Ising model on the trillium lattice, with J₁, J₂ and J₅

The infinite trillium lattice has sites (2,1,−1), (0,0,0), (−1,2,1), (1,−1,2), repeated with periods (4,0,0), (0,4,0) and (0,0,4), with metric R² = x² + y² + z². Each site has a spin σ = ±1, and H = Σ J σᵢσⱼ, counting each pair once, with couplings labelled by symmetry class.

class | R² | example | pairs per site
1 | 6 | (2,1,−1) to (0,0,0) | 3
2 | 14 | (0,0,0) to (3,2,1) | 6
5 | 30 | (0,0,0) to (−5,2,1) | 6

Bound the ground-state energy per site, E₀, for (J₁, J₂, J₅) = (4, 1, 2), (3, −1, −1), (−3, 1, 1) and (1, 1, 1).

With spatial averages C = ⟨σᵢσⱼ⟩, the energy per site is E = 3J₁C₁ + 6J₂C₂ + 6J₅C₅. An inequality that holds in every state of a small cluster can be averaged over all the cluster's symmetry images. That makes it a linear constraint on these moments in any configuration, periodic or not. Below, a, b, c, … are the values on a cluster's sites, in order, and brackets give the classes of their pairs. Each step adds a constraint that the last optimum violates, and minimizes E again. The steps were picked from a wider search, with the final certificate known.

For (4, 1, 2), E = 12C₁ + 6C₂ + 12C₅. Term by term, E ≥ −30 at the moments (C₁, C₂, C₅) = (−1, −1, −1).
On the triangle a (−2,1,−1), b (0,0,0), c (3,2,1) [ab in class 1; bc in 2; ac in 5], ⟨(a+b+c)²⟩ = 3 + 2C₁ + 2C₂ + 2C₅ ≥ 1, as the sum is odd, so L₁ = 1 + C₁ + C₂ + C₅ ≥ 0. It was −2 at the last optimum; now linear programming gives E ≥ −18 at (−1, 1, −1).
On the equilateral triangle a (−2,1,−1), b (0,0,0), c (−1,2,1) [all pairs in class 1], (a+b+c)² ≥ 1 gives L₂ = 1 + 3C₁ ≥ 0. It was −2; now E ≥ −14 at (−1/3, 1/3, −1).
On (2,−3,−1), (0,0,0), (3,2,1) [ab, bc in 2; ac in 5], (a−b+c)² ≥ 1 gives L₃ = 1 − 2C₂ + C₅ ≥ 0. It was −2/3; now E ≥ −38/3 at (−1/3, 1/9, −7/9).
On the tetrahedron a (0,0,0), b (2,1,3), c (−3,3,2), d (−5,−2,1) [ab in 2; bc, cd, da in 5], one of a = b, b ≠ c, c ≠ d, d ≠ a must fail. Their failure rates obey (1 − C₂)/2 + 3(1 + C₅)/2 ≥ 1, or L₄ = 2 − C₂ + 3C₅ ≥ 0. It was −4/9; now E ≥ −12 at (−1/3, 0, −2/3).
On a (0,0,4), b (−2,1,−1), c (−1,6,1), d (4,4,0), e (5,−1,2) [ab, bc, cd, de, ea in class 5], one of a ≠ b, b ≠ c, c ≠ d, d ≠ e, e ≠ a must fail. Their failure rates obey 5(1 + C₅)/2 ≥ 1, or L₅ = 3 + 5C₅ ≥ 0. It was −1/3; now E ≥ −58/5 at (−1/3, −1/15, −3/5).
The certificate is E + 58/5 = 6L₁ + 2L₂ + (6/5)L₅, in which no term is negative. From above, a search of periodic cells suggests σ = −1 only where z ≡ 0, 1, 3, 4, 7 mod 10 (20-site cell). Per cell 40 of 60, 64 of 120 and 96 of 120 pairs are antiparallel, which matches the optimum, so E₀ = −58/5.
Relative to the ordering energy (a uniformly random configuration’s energy minus this one’s), 58/5, the gap went 159%, 55%, 21%, 9.2%, 3.4%, 0, and dropping one constraint reopens it to 48% (L₁), 21% (L₂) or 3.4% (L₅). For general couplings the multipliers are 6J₂ on L₁, J₁ − 2J₂ on L₂ and (6J₅ − 6J₂)/5 on L₅. Varying J₅ alone, the proof holds for J₅ ≥ 1. Below 1 the structure is beaten by σ = −1 only where y ≡ 1 mod 2 (4-site cell), with moments (−1/3, −1/3, −1/3).

For (3, −1, −1), E = 9C₁ − 6C₂ − 6C₅. With L₁ to L₅, E ≥ −15 at (−1/3, 1, 1).
On the sites of L₁, (a+b−c)² ≥ 1 gives L₆ = 1 + C₁ − C₂ − C₅ ≥ 0. It was −4/3; now E ≥ −7 at (−1/3, 5/9, 1/9).
The certificate is E + 7 = L₂ + 6L₆. Take σ = −1 only where 2x + y + z ≡ 0, 5, 7 mod 8 (8-site cell). Per cell 16 of 24, 16 of 48 and 16 of 48 pairs are antiparallel, and the moments are (−1/3, 1/3, 1/3), so E₀ = −7.
Relative to the ordering energy, 7, the gap went 114%, 0, and dropping one constraint reopens it to 29% (L₂) or 114% (L₆). The simpler choice of σ = +1 everywhere has moments (1, 1, 1), so the certificate's nonzero term is L₂ = 4, and it lies 4 above the lower bound.

For (−3, 1, 1), E = −9C₁ + 6C₂ + 6C₅. With L₁ to L₆, E ≥ −93/5 at (1, −1, −3/5).
On (2,1,−1), (0,0,0), (−1,2,1) [ab, bc in 1; ac in 2], (a−b+c)² ≥ 1 gives L₇ = 1 − 2C₁ + C₂ ≥ 0. It was −2; now E ≥ −9 at (1/5, −3/5, −3/5).
On the sites of L₃, (a+b+c)² ≥ 1 gives L₈ = 1 + 2C₂ + C₅ ≥ 0. It was −4/5; now E ≥ −42/5 at (2/5, −1/5, −3/5).
On the tetrahedron a (0,0,0), b (−1,2,1), c (4,0,0), d (2,5,−1) [ab in 1; bc, cd, da in 5], one of a = b, b ≠ c, c ≠ d, d ≠ a must fail. Their failure rates obey (1 − C₁)/2 + 3(1 + C₅)/2 ≥ 1, or L₉ = 2 − C₁ + 3C₅ ≥ 0. It was −1/5; now E ≥ −105/13 at (5/13, −3/13, −7/13).
On a (0,0,0), b (4,0,0), c (−1,−2,1), d (−1,2,1), e (1,−1,2) [ac, ad, ae, ce in 1; be, de in 2; ab, cd in a further class 3, with R² = 16; bc, bd in 5], ⟨(b+c+d+e−a)²⟩ = 5 − 4C₁ + 4C₂ + 4C₅ ≥ 1, so L₁₀ = 1 − C₁ + C₂ + C₅ ≥ 0. It was −2/13; now E ≥ −15/2 at (1/2, 0, −1/2).
On (2,1,−1), (0,0,0), (4,0,0) [ab, ac in 1; bc in 3], (b+c−a)² ≥ 1 gives 1 − 2C₁ + C₃ ≥ 0. On a (2,1,−1), b (0,0,0), c (3,−2,1), d (−1,2,1), e (1,−1,2) [ab, bd, be, ce in 1; ac, ad, ae, bc, de in 2; cd in a further class 6′, with R² = 32], ⟨(a−b−c+d+e)²⟩ = 5 − 8C₁ + 6C₂ − 2C₆′ ≥ 1, so 2 − 4C₁ + 3C₂ − C₆′ ≥ 0. On a (1,−1,−2), b (−4,0,0), c (0,0,0), d (0,4,0), e (1,−1,2) [ac, ce in 1; ae, bc, cd in 3; ab, ad, be, de in 5; bd in 6′], ⟨(a+b−c+d+e)²⟩ = 5 − 4C₁ + 8C₅ − 2C₃ + 2C₆′ ≥ 1, so 2 − 2C₁ + 4C₅ − C₃ + C₆′ ≥ 0. Adding these three cancels C₃ and C₆′ and leaves L₁₁ = 5 − 8C₁ + 3C₂ + 4C₅ ≥ 0. It was −1; now E ≥ −7 at (1/3, −1/3, −1/3).
The certificate is E + 7 = L₈ + L₁₀ + L₁₁. Take σ = −1 only where y + z ≡ 0, 3, 5 mod 8 (8-site cell). Per cell 8 of 24, 32 of 48 and 32 of 48 pairs are antiparallel, which matches the optimum, so E₀ = −7.
Relative to the ordering energy, 7, the gap went 166%, 29%, 20%, 15%, 7.1%, 0, and dropping one constraint reopens it to 0.66% (L₁₀) or 7.1% (L₁₁). Dropping just L₈ costs nothing. As C₂ = −1/3 + (4/3)L₈ − (8/3)L₁₀ + (1/3)L₁₁, any configuration within ε of E₀ has −1/3 − (8/3)ε ≤ C₂ ≤ −1/3 + (4/3)ε.

For (1, 1, 1), E = 3C₁ + 6C₂ + 6C₅. With L₁ to L₁₁, E ≥ −27/5 at (−1/5, −1/5, −3/5).
On a (2,1,−1), b (2,5,−1), c (0,0,0), d (4,0,0), e (0,4,0), f (4,4,0), g (−1,2,1), k (1,−1,2), l (5,−1,2), m (5,3,2), o (2,5,3), p (0,0,4), r (4,0,4), s (0,4,4), t (4,4,4), u (−1,2,5), v (3,2,5), add these lines, whose means follow the arrows:
  2(ad + eg + fm + kp + os + rv) − 2(ac + be + bf + cg + ck + dl + lr + mt + ot + pu + su + tv) → −12C₁
  6(ag + ak + gk + mo + mv + ov) + 2(ae + af + dk + dm + eo + fo + gp + gs + kr + mr + pv + sv) → 60C₂
  4(ap + ar + dg + dv + ek + em + fg + fv + ks + ms + op + or) + 2(bc + bd + bs + bt + cl + cu + eu + fl + lp + lt + ru + tu) → 72C₅
  4(dr + ef + ps) + 2(df + es + pr) − (cd + ce + cp + ft + rt + st) − 2(ab + bo + gu + kl + lm + uv) → 0, in class 3
  2(ao + gv + km) − (cf + cr + cs + dt + et + pt) → 0, in class 6′
  2(as + do + ev + fk + gr + mp) − 2(at + cm + co + cv + gt + kt) → 0, in a further class 7, with R² = 38
Over 2¹⁷ states the least sum is −48, so L₁₂ = 4 − C₁ + 5C₂ + 6C₅ ≥ 0. It was −2/5; now E ≥ −21/4 at (−1/4, −1/4, −1/2).
On a (2,1,−1), b (2,5,−1), c (4,0,0), d (0,4,0), e (4,4,0), f (−1,2,1), g (3,2,1), k (1,−1,2), l (5,−1,2), m (1,3,2), o (5,3,2), p (2,1,3), r (2,5,3), s (0,0,4), t (4,0,4), u (0,4,4), v (−1,2,5), w (3,2,5), add:
  3(ac + df + eo + ks + ru + tw) + ag + cg + dm + eg + fm + go + kp + mr + mu + ps + pt + pw − (bd + be + cl + lt + sv + uv) → 24C₁
  6(af + ak + fk + or + ow + rw) + 3(ad + ck + er + fs + ot + uw) + ae + co + cp + dg + dr + em + fu + gt + kt + ms + pu + sw → 66C₂
  4(as + cf + dk + ew + ou + rt) + 3(bc + bu + dv + el + ls + tv) + 2(at + cw + do + ef + ku + rs) → 54C₅
  2(ct + de + su) − (ab + br + fv + kl + lo + vw) → 0, in class 3
  al + bf + bo + kv + lw + rv − (cm + dp + ep + gs + gu + mt) → 0, in a further class 4, with R² = 22
Over 2¹⁸ states the least sum is −48, so L₁₃ = 8 + 4C₁ + 11C₂ + 9C₅ ≥ 0. It was −1/4; now E ≥ −99/19 at (−5/19, −3/19, −11/19).
The certificate is E + 99/19 = (51/19)L₁ + (6/19)L₁₂ + (3/19)L₁₃. Take σ = −1 only where y ≡ 1 mod 2 (4-site cell). Per cell 8 of 12, 16 of 24 and 16 of 24 pairs are antiparallel, and the moments are (−1/3, −1/3, −1/3), so −99/19 ≤ E₀ ≤ −5. The gap, (6/19)·(2/3) = 4/19, comes from L₁₂ = 2/3. The search did not close it.
Relative to the ordering energy, 5, the gap went 8.0%, 5.0%, 4.2%, and dropping one constraint widens it to 5.8% (L₁), 4.6% (L₁₂) or 5.0% (L₁₃).

The searches whose results were kept took 3 s.